Exactly solvable pieces for the spin-1/2 Heisenberg model on the doubly decorated body-centred cubic lattice, J = (1, 1/2)

Spins 1/2 sit on the infinite body-centred cubic lattice with two extra sites in a row on every bond. Its 3D cell has nine sites (A, B1 to B8), and B4(−1,−1,−1) is B4 shifted by (−1,−1,−1) cells. Each cell's twelve bonds form two symmetry classes:
class 1, J₁ = 1: A–B1, A–B2, A–B3, A–B4, A–B5, A–B6, A–B7, A–B8 (making eight-arm stars)
class 2, J₂ = 1/2: B1–B4(−1,−1,−1), B2–B3(1,0,0), B5–B8(0,1,0), B6–B7(0,0,−1) (making dimers)
H = Σ J Sᵢ·Sⱼ counts each bond once, with ħ = 1. Bound the ground-state energy per site, e.

Decimal bounds are rounded outwards (lower ones down, upper ones up). Gaps and percentages come from the printed numbers.

Let cₖ be the mean of ⟨S·S⟩ over class k. The classes have 8/9 and 4/9 bonds per site, so e = (8/9)c₁ + (2/9)c₂. An operator inequality on a small piece, averaged over its symmetry copies, constrains c₁ and c₂ in any state. Minimizing e under such constraints gives a lower bound. A piece's sites are numbered as listed, and a sum of spins shares its letter with its quantum number.

Single bonds allow −3/4 ≤ c₁, c₂ ≤ 1/4, so e ≥ −5/6, with the optimum c = (−3/4, −3/4).

Stars.
(a) On the two-arm star {B1, A, B4(−1,−1,−1)}, K = S₂+S₃ and T = S₁+K give S₁·K = (1/2)T(T+1) − (1/2)K(K+1) − 3/8, with minimum −1 at (K, T) = (1, 1/2) (next 0 at (0, 1/2), then 1/2 at (1, 3/2)). Its bonds 1–2 (class 1) and 1–3 (class 2) give c₁ + c₂ ≥ −1, which the last optimum's −3/2 violates.
(b) On the eight-arm star {A, B1, B2, B3, B4, B5, B6, B7, B8}, K = S₂+…+S₉ and T = S₁+K give S₁·K = (1/2)T(T+1) − (1/2)K(K+1) − 3/8, with minimum −5/2 at (K, T) = (4, 7/2) (next −2 at (3, 5/2), then −3/2 at (2, 3/2)). Its eight bonds of class 1 give 8c₁ ≥ −5/2, which the last optimum's −6 violates.
By (a) and (b), e = (2/9)(c₁ + c₂) + (1/12)(8c₁) ≥ −2/9 − 5/24 = −31/72, now at c = (−5/16, −11/16).

Trial states give upper bounds.
Put B1, B2, B3, B4, B5, B6, B7 and B8 down and A up, reversing with each step along the first, second or third axis. Then 8 of 8 and 4 of 4 bonds are antiparallel, so c = (−1/4, −1/4) and e ≤ −5/18 < −0.2777.
On each antiparallel bond, with i up and j down, now apply exp(−2iθ SˣᵢSʸⱼ), and write s = sin θ, u = cos θ. These gates commute, and a partner of spin S shortens a site's mean spin by u^(2S). Summing 2S over a site's partners gives m = 8 (A) and 2 (B1, B2, B3, B4, B5, B6, B7, B8). With g = uᵐ⁻¹, a gated bond's ⟨S·S⟩ is multiplied by gᵢgⱼ + s(gᵢ + gⱼ):
  c₁ = −(1/4)u⁸ − (1/4)su − (1/4)su⁷
  c₂ = −(1/4)u² − (1/2)su
At s = 0.25, c ≈ (−0.3035, −0.3554) and e ≤ −0.3487.
Or isolate the four-arm star {A, B1, B2, B3, B4} and the bonds {B5, B8(0,1,0)} and {B6, B7(0,0,−1)}, repeated in every cell. Rotation-averaged ground states make all other bonds vanish. On {A, B1, B2, B3, B4}, K = S₂+S₃+S₄+S₅ and T = S₁+K give S₁·K = (1/2)T(T+1) − (1/2)K(K+1) − 3/8, with minimum −3/2 at (K, T) = (2, 3/2). So e ≤ (−3/2 − 2 × 3/8)/9 = −1/4 = −0.25.

Each row keeps the pieces above it, except in the last column. Gaps run from the exact fractions above to the −0.3487 of the gated state, relative to its magnitude.
pieces added | inequalities kept for these pieces (the strongest for each left side) | e ≥ | gap | e ≥ from these and single bonds
single bonds | 4 | −0.8334 | 139% | −0.8334
stars | 2 | −0.4306 | 23% | −0.4306

So −0.4306 ≤ e ≤ −0.3487. The gated state leaves slack 0.3411 in (a) and 0.0720 in (b). Multiplied by 2/9 and 1/12, that is 93% and 7% of the gap of 0.0819. With e ≤ −0.3487, the inequalities above force −0.313 ≤ c₁ ≤ −0.204; c₂ ≤ −0.319. Separable pairs have c₂ ≥ −1/4, so there are entangled bonds in class 2.